Quantum free energy of a crystal with the rock-salt structure at T = 1/8

An infinite crystal has lattice vectors (0, 1, 1), (1, 0, 1) and (1, 1, 0), with A of mass 2 at (0, 0, 0) and B of mass 1 at (1, 0, 0). Each pair along a unit vector n has energy ½κ(n·(u − u′))² in its displacements, with κ = 3 at distance 1 and κ = 2 at distance √2. With ħ and Boltzmann's constant 1, bound W, the excess of the quantum over the classical free energy per mode.

Bounds are rounded outwards (lower ones down, upper ones up), and the gaps between them come from the printed numbers.

W is the mean of g = T ln(sinh y/y), y = 4√x, over the eigenvalues x = ω² of D, the matrix of force constants with each row divided by the mass of its site. As a sum of T ln(1 + x/ν²) over Matsubara frequencies ν, g(x) has derivatives of alternating sign. Since (a − b)² ≤ 2a² + 2b² for each spring, x is at most twice the highest ω² of one atom with the rest clamped, so x ≤ 28.

Site A has six springs of 3 to mass 1 and twelve springs of 2 to mass 2, so its own block of D has eigenvalues 7, 7, 7 and it adds to tr D² 3×7² + 6×9/2 + 12×1 = 186.
Site B has six springs of 3 to mass 2 and twelve springs of 2 to mass 1, so its own block of D has eigenvalues 14, 14, 14 and it adds to tr D² 3×14² + 6×9/2 + 12×4 = 663.

For k = 0, 1, …, the moments mₖ = ⟨xᵏ⟩ begin 1, 21/2, 283/2, 2214, 75815/2, 2747397/4, 12922529, 1997055081/8. The means of (28 − x)xᵏ begin 35/2, 305/2, 1748, 48169/2, 1498243/4, 6309250.

A Gauss, Radau or Lobatto rule replaces the spectrum by a few weighted nodes with the same moments up to order K, fixing none, one or both ends of x's range as nodes. The others are the roots of a polynomial that is orthogonal under the weight which vanishes at those ends. The rule integrates a Hermite interpolant of g, whose remainder has one sign, so rules with a node at 0 give lower bounds and the others upper bounds.
K = 1: Lobatto gives (5/8) g(0) + (3/8) g(28), so W ≥ 0.816.
   Gauss gives g(21/2), so W ≤ 1.214.
K = 2: Radau gives (125/566) g(0) + (441/566) g(283/21), so W ≥ 1.100.
   Radau gives (49/54) g(61/7) + (5/54) g(28) ≈ 0.981 + 0.202, so W ≤ 1.183.
K = 3: Lobatto gives 0.1498 g(0) + 0.8045 g(3496/305) + 0.04567 g(28) ≈ 0 + 1.030 + 0.099, so W ≥ 1.129.
   Gauss, from the roots of 125x² − 2913x + 12899, gives 0.6009 g(5.944) + 0.3991 g(17.36) ≈ 0.5094 + 0.6565, so W ≤ 1.166.
K = 4: Radau, from the roots of 12899x² − 338991x + 1848461, gives 0.06182 g(0) + 0.6378 g(7.722) + 0.3004 g(18.56) ≈ 0 + 0.639 + 0.514, so W ≥ 1.153.
   Radau, from the roots of 29335x² − 619635x + 2469529, gives 0.5223 g(5.331) + 0.46363 g(15.792) + 0.01407 g(28) ≈ 0.4126 + 0.7207 + 0.0306, so W ≤ 1.164.
K = 5: Lobatto, from the roots of x² − 24.3298x + 120.945, gives 0.04554 g(0) + 0.59078 g(6.965) + 0.35710 g(17.365) + 0.0065849 g(28) ≈ 0 + 0.5543 + 0.5875 + 0.0143, so W ≥ 1.1561.
   Gauss, from the roots of 50784x³ − 1773331x² + 17501103x − 45271021, gives 0.3330 g(4.069) + 0.46531 g(11.085) + 0.2017 g(19.77) ≈ 0.2201 + 0.5837 + 0.3584, so W ≤ 1.1622.

Gaps are relative to the last row's midpoint, W ≈ 1.16, and some odd K are skipped.
K | W ≥ | W ≤ | gap/W
6 | 1.1595 | 1.1619 | 0.21%
7 | 1.1600 | 1.1615 | 0.13%
8 | 1.16064 | 1.16135 | 0.061%
10 | 1.16094 | 1.16120 | 0.022%
12 | 1.161050 | 1.161145 | 0.0082%
These rules and 12 exact moments took 0.5 s. The Wigner–Kirkwood series begins 7/2 − 1132/45 + 41984/105 − 7763456/945 ≈ −7837, with growing terms. Over a range of T, K = 8 gives:
T | W ≥ | W ≤
1/2 | 0.661811 | 0.661814
1/4 | 0.93819 | 0.93832
1/8 | 1.16064 | 1.16135
1/16 | 1.3146 | 1.3162
1/32 | 1.4131 | 1.4153

Doubling the mass of every A changes the moments to 1, 35/4, 937/8, 29775/16, 255617/8, …, and K = 12 then gives 0.99551 ≤ W′ ≤ 0.99567. The reduced isotopic partition-function ratio r per A has ln r = 6(W − W′)/T, so 7.938 ≤ ln r ≤ 7.951, where Bigeleisen and Mayer's first-order formula gives 28.0.